Two-sided bounds for a Dirac particle in a hollow Gaussian well

In the continuum in three dimensions (ħ = c = 1, unit mass), the radial Dirac equations are G′ + κG/r = (1 + E − V)F and F′ − κF/r = (1 − E + V)G, with V = −0.1r²e^(−0.08r²). Bound the lowest level above −1 for κ = −1 (1s1/2), κ = −2 (2p3/2) and κ = 1 (2p1/2). Errors are relative to the binding energy 1 − E.

Bounds are rounded outwards (lower ones down, upper ones up). Errors come from the printed numbers.

Eliminating F shows that Q = ∫[(G′ + κG/r)²/(1 + E − V) + (1 − E + V)G²] dr vanishes on an eigenfunction. Its denominator is positive for E > −1, as V ≤ 0. Completing the square with any guess y(r) for −F/G gives Q ≥ ∫(1 + y²)(L − E)G² dr, where L = V + (1 − y² + y′ − 2κy/r)/(1 + y²). So E ≥ inf L. Since Q falls as E rises, any G with Q < 0 at a trial energy under 1 puts a level below it (Talman's minimax). Averages are taken in G². From a simple start, and with coefficients from convex optimization, each step adds the term that does best and can be rounded and proved in interval arithmetic, with near ties going to the shorter formula. A few of the others, picked by rank, are compared with it, using unrounded and uncertified optima. The tables give L at a few radii, the lower bound's error, and the time to round and prove it. Errors are measured from the middle of a validated node count's interval.

Take κ = −1 (1s1/2).
1. With y = 0.1, L = V + (0.99 + 0.2/r)/1.01 ≥ 0.575, tightest at r ≈ 3.6.
2. Adding r e^(−0.5r) removes 56% of the error. That gain would be 70% as large with r/(4 + r²) and 14% with r/(25 + r²). With y = 0.45 − 0.6r e^(−0.5r), y′ + 2y/r = 0.9/r + 0.3(r − 6)e^(−0.5r) and L ≥ 0.651, tightest at r ≈ 3.4.
3. Adding r e^(−0.2r) removes 79% of the error. That gain would be 89% as large with r/(25 + r²) and 8.2% with r/(1 + r²). With y = 0.33 − 0.787r e^(−0.5r) + 0.147r e^(−0.2r), y′ + 2y/r = 0.66/r + 0.3935(r − 6)e^(−0.5r) + 0.0294(15 − r)e^(−0.2r) and L ≥ 0.698, tightest at r ≈ 1.3, 4.0 and 11.
4. Adding r/(25 + r²) removes 77% of the error. That gain would be 88% as large with r e^(−r) and 25% with 1/(1 + r). With y = 0.09 − 0.83r e^(−0.5r) + 1.25r e^(−0.2r) − 17.596r/(25 + r²), y′ + 2y/r = 0.18/r + 0.415(r − 6)e^(−0.5r) + 0.25(15 − r)e^(−0.2r) − 17.596(75 + r²)/(25 + r²)² and L ≥ 0.7074, tightest at r ≈ 2.3 and 4.5.
A node count gives 0.71020 < E < 0.71021.
step | L(1) | L(2.5) | L(3.8) | L(5.2) | L(7) | error | time
1 | 1.086 | 0.680 | 0.577 | 0.707 | 0.911 | 47% | 9 ms
2 | 0.883 | 0.679 | 0.658 | 0.746 | 0.838 | 20% | 90 ms
3 | 0.710 | 0.713 | 0.699 | 0.717 | 0.746 | 4.2% | 0.2 s
4 | 0.7084 | 0.7076 | 0.7086 | 0.7096 | 0.7316 | 0.97% | 0.3 s
G = r e^(−0.35r) has ⟨V⟩ ≈ −0.28451 and ⟨0.35²/(1.776 − V)⟩ ≈ 0.05978, whose sum is below −0.224, so E ≤ 0.776 (23%). G = r^(5/2) e^(−0.763r) has ⟨V⟩ ≈ −0.34674 and ⟨(1.5/r − 0.763)²/(1.726 − V)⟩ ≈ 0.07245, whose sum is below −0.274, so E ≤ 0.726 (5.5%). The Schrödinger equation gives about 0.710562, rest mass included, which only the node count excludes.

Take κ = −2 (2p3/2).
1. With y = 0.2, L = V + (0.96 + 0.8/r)/1.04 ≥ 0.669, tightest at r ≈ 3.9.
2. Adding r e^(−r) removes 40% of the error. That gain would be 91% as large with r/(1 + r²). With y = 0.3 − 0.9r e^(−r), y′ + 4y/r = 1.2/r + 0.9(r − 5)e^(−r) and L ≥ 0.717, tightest at r ≈ 4.2.
3. Adding e^(−r) removes 49% of the error. That gain would be 92% as large with r e^(−2r). With y = 0.37 − 3r e^(−r) + 4.1e^(−r), y′ + 4y/r = 1.48/r + 3(r − 5)e^(−r) + 4.1(4/r − 1)e^(−r) and L ≥ 0.753, tightest at r ≈ 4.4.
A node count gives 0.78981 < E < 0.78982.
step | L(2) | L(3) | L(4.2) | L(5.6) | L(8) | error | time
1 | 1.017 | 0.741 | 0.676 | 0.805 | 0.981 | 57% | 10 ms
2 | 0.937 | 0.811 | 0.718 | 0.799 | 0.938 | 35% | 80 ms
3 | 0.760 | 0.789 | 0.755 | 0.797 | 0.894 | 18% | 0.1 s
G = r² e^(−0.52r) has ⟨V⟩ ≈ −0.29617 and ⟨0.52²/(1.832 − V)⟩ ≈ 0.12771, whose sum is below −0.168, so E ≤ 0.832 (20%). G = r² e^(−0.062r²) has ⟨V⟩ ≈ −0.353011 and ⟨(0.124r)²/(1.7955 − V)⟩ ≈ 0.148508, whose sum is below −0.2045, so E ≤ 0.7955 (2.7%).

Take κ = 1 (2p1/2).
1. With y = −1.77/r + 0.3, y′ − 2y/r = 5.31/r² − 0.6/r and L ≥ 0.693, tightest at r ≈ 0 and 4.0.
2. Adding e^(−0.5r) removes 67% of the error. That gain would be 77% as large with r e^(−r). The term 1/r drops out. With y = 0.23 − 2.66e^(−0.5r), y′ − 2y/r = −0.46/r + 1.33(4 + r)e^(−0.5r)/r and L ≥ 0.756, tightest at r ≈ 1.5 and 4.4.
3. Adding e^(−r) removes 54% of the error. That gain would be 95% as large with r e^(−0.5r). With y = 0.32 − 3.7e^(−0.5r) + 3e^(−r), y′ − 2y/r = −0.64/r + 1.85(4 + r)e^(−0.5r)/r + (−6/r − 3)e^(−r) and L ≥ 0.773, tightest at r ≈ 2.4 and 4.6.
A node count gives 0.78728 < E < 0.78729.
step | L(2) | L(3) | L(4.2) | L(5.6) | L(8) | error | time
1 | 0.965 | 0.767 | 0.697 | 0.806 | 0.957 | 44% | 60 ms
2 | 0.785 | 0.805 | 0.758 | 0.792 | 0.878 | 15% | 0.1 s
3 | 0.783 | 0.781 | 0.776 | 0.785 | 0.813 | 6.7% | 0.1 s
G = r² e^(−0.5r) has ⟨V⟩ ≈ −0.28612 and ⟨(3/r − 0.5)²/(1.836 − V)⟩ ≈ 0.12112, whose sum is below −0.164, so E ≤ 0.836 (23%). G = r² e^(−0.0583r²) has ⟨V⟩ ≈ −0.344464 and ⟨(3/r − 0.1166r)²/(1.7956 − V)⟩ ≈ 0.139986, whose sum is below −0.2044, so E ≤ 0.7956 (3.9%).

Without the node counts, the best bounds above put E(−2) − E(−1) between 0.027 and 0.089, and E(1) − E(−2) between −0.023 and 0.043, which leaves the sign of this spin–orbit splitting open.